Error bounds on the dipole moment μ_z of 4-nitrophenol

4-Nitrophenol, C₆H₅NO₃, has the SMILES Oc1ccc([N+](=O)[O-])cc1, whose order numbers its heavy atoms. It is held planar, with these (y, z) in Å: O1 (−0.12, 3.00), C2 (−0.06, 1.65), C3 (1.16, 0.95), C4 (1.17, −0.44), C5 (−0.05, −1.12), N6 (−0.04, −2.59), O7 (1.05, −3.16), O8 (−1.13, −3.16), C9 (−1.27, −0.44), C10 (−1.27, 0.94), H on O1 (0.77, 3.37). The other hydrogens lie on the outer bisectors, with C–H = 1.09 Å. Ĥ is the Coulomb Hamiltonian of 8 of its 12 valence π electrons (64 electrons in all are frozen) in 8 orbitals: π₃² π₄² π₅² π₆² of Hartree–Fock (RHF) in 6-31G, and the 4 virtual π combinations closest to the STO-3G space. Its rounded integrals define a finite-basis problem, not the continuum one. Energies are in mEh, with totals counted from E(RHF) = −508.797 Eh. The Fock levels are π₃ −523 (22% on C5), π₄ −444 (50% each on O7 and O8), π₅ −384 (29% on C3), π₆ −360 (29% on C5), π₇ 89 (30% on N6), π₈ 192, π₉ 217 (28% on C2) and π₁₀ 417. Percentages are uncertified weights of orbitals on atoms and, below, of vectors in excitations i → a of the RHF determinant (only the largest are listed).

ψ is the lowest of 1764 ¹A′ states (in Cs), and A is the dipole moment μ_z, Σqz over all charges q, about the centre of nuclear charge (in D). Operators are projected on these states. Enclose ⟨A⟩ in ψ from the means E, a and standard deviations σ, Δ of Ĥ, A in trial states φ: configuration interaction with at most a given number of unpaired electrons, the seniority. A sharp floor under the second level may be used. Bounds are rounded outwards. Widths are taken from the printed bounds; other table entries, intermediate steps and diagnostics use unrounded values.

As an exception, ratios quoted in the text come from the printed numbers. Bounds on sin θ are rounded up, and the worst-case cos θ down.

The one-electron matrix of A has the rounded eigenvalues −11.9, −7.4, −6.6, −0.2, 0.05, 3.5, 11.9, 13.1, and the frozen electrons add 1.1. Filling the unrounded ones from either end with 4 pairs gives A₋ = −52 ≤ A ≤ A₊ = 59. Shell by shell, RHF gives 1.132 (frozen electrons) − 2×3.309 (π₃) + 2×12.998 (π₄) − 2×3.369 (π₅) − 2×4.157 (π₆) ≈ 5.46. The determinant's Δ² = 2×4.07² (π₆ → π₇) + 2×3.31² (π₅ → π₈) + 2×1.89² (π₆ → π₉) + 2×0.574² (π₃ → π₉) + … ≈ 8.03², and its σ² = 261² is 20% π₄² → π₇², 11% π₄² → π₇ π₉ and 9.7% π₅² → π₈². The second ¹A′ level (35% π₆ → π₈), rounded down, is β = 141. A verified Cholesky factorization of Ĥ − β plus a rank-one term proves that only ψ lies below it (this step needs the whole matrix, and is not timed below).

Write ψ = φ cos θ + χ sin θ, with χ ⊥ φ. Any admixture of levels above β adds to the spread of φ's energy, so (Temple, Eckart) tan θ ≤ σ/(β − E), which for seniority 2 is 166.2/(141 + 61.1): at worst, sin θ = 0.636 and cos θ = 0.7716. If B ⪰ 0 has mean b in φ, Cauchy–Schwarz gives ⟨B⟩ ≥ ⟨ψ|B|φ⟩²/b ≥ (b cos θ − Δ sin θ)²/b for a positive bracket (Weinhold). Here a = 4.7 and Δ = 7.303. For B = A + 52 the bracket is 56.7×0.7716 − 7.303×0.636 = 39.1, so ⟨A⟩ ≥ −52 + 39.1²/56.7 ≈ −30. For B = 59 − A the bracket is 54.3×0.7716 − 7.303×0.636 = 37.3, so ⟨A⟩ ≤ 59 − 37.3²/54.3 ≈ 34.

The same steps for each trial state, with the milliseconds taken to find it, give:
φ | dimension | ms | E | σ | a | Δ | sin θ ≤ | lower | upper
RHF | 1 | <0.1 | 0.0 | 261 | 5.5 | 8.03 | 0.880 | −45 | 53
seniority 0 | 70 | 0.6 | −40.4 | 212 | 5.2 | 8.11 | 0.761 | −36 | 44
seniority 2 | 630 | 52 | −61.1 | 166 | 4.7 | 7.30 | 0.636 | −25 | 34
seniority 4 | 1470 | 580 | −93.2 | 39.4 | 4.6 | 6.68 | 0.166 | 0.8 | 8.3
seniority 6 | 1750 | 1200 | −94.1 | 0.524 | 4.565 | 6.62 | 0.00223 | 4.534 | 4.595

The RHF value, 5.4598, is first excluded by seniority 6, and that proves that correlation in this space lowers ⟨A⟩ by 0.864 to 0.926 D. ⟨A⟩ is positive, as seniority 4 is the first to prove. The width at seniority 6 is 6.8% of 0.895, the distance from RHF's 5.460 to the uncertified true 4.565.

Diagonalization (uncertified) gives E₀ = −94.14 and ⟨A⟩ = 4.5645, and locates the slack. For some of the trial states, the table compares the bound on sin θ that an exact E₀ would allow with the true value, and then shows what the error χ is made of and how much it changes ⟨A⟩:
φ | E − E₀ | Eckart's √((E − E₀)/(β − E₀)) | true sin θ | χ | unsigned cosine of χ and (A − a)φ | linear term, sin 2θ ⟨χ, Aφ⟩ | ⟨A⟩ − a
seniority 2 | 33 | 0.38 | 0.21 | 90% doubles | 0.044 | −0.13 | −0.13
seniority 4 | 0.92 | 0.063 | 0.026 | 50% quadruples | 0.14 | −0.049 | −0.048
seniority 6 | 0.00015 | 0.00079 | 0.00029 | 97% quadruples | 0.00031 | −1.2×10⁻⁶ | −1.2×10⁻⁶

At seniority 4, the bound on sin θ is 6.4 times the truth: it allows for an error only 235 above E₀, while the root-mean-square excitation is 1540.

With seniority 6's sin θ ≤ 0.00223, other observables are bounded too:
observable | range | RHF | a | Δ | lower | upper
electric field gradient at O7, Σq(3x² − r²)/r⁵ over all other charges q, about that nucleus (in a.u.) | [−2.43, 4] | 0.332 | 0.447 | 1.72 | 0.438 | 0.455
spatial extent, Σr² over the 8 active electrons, about the centre of nuclear charge (in a₀²) | [77, 206] | 160.597 | 158.835 | 10.2 | 158.789 | 158.882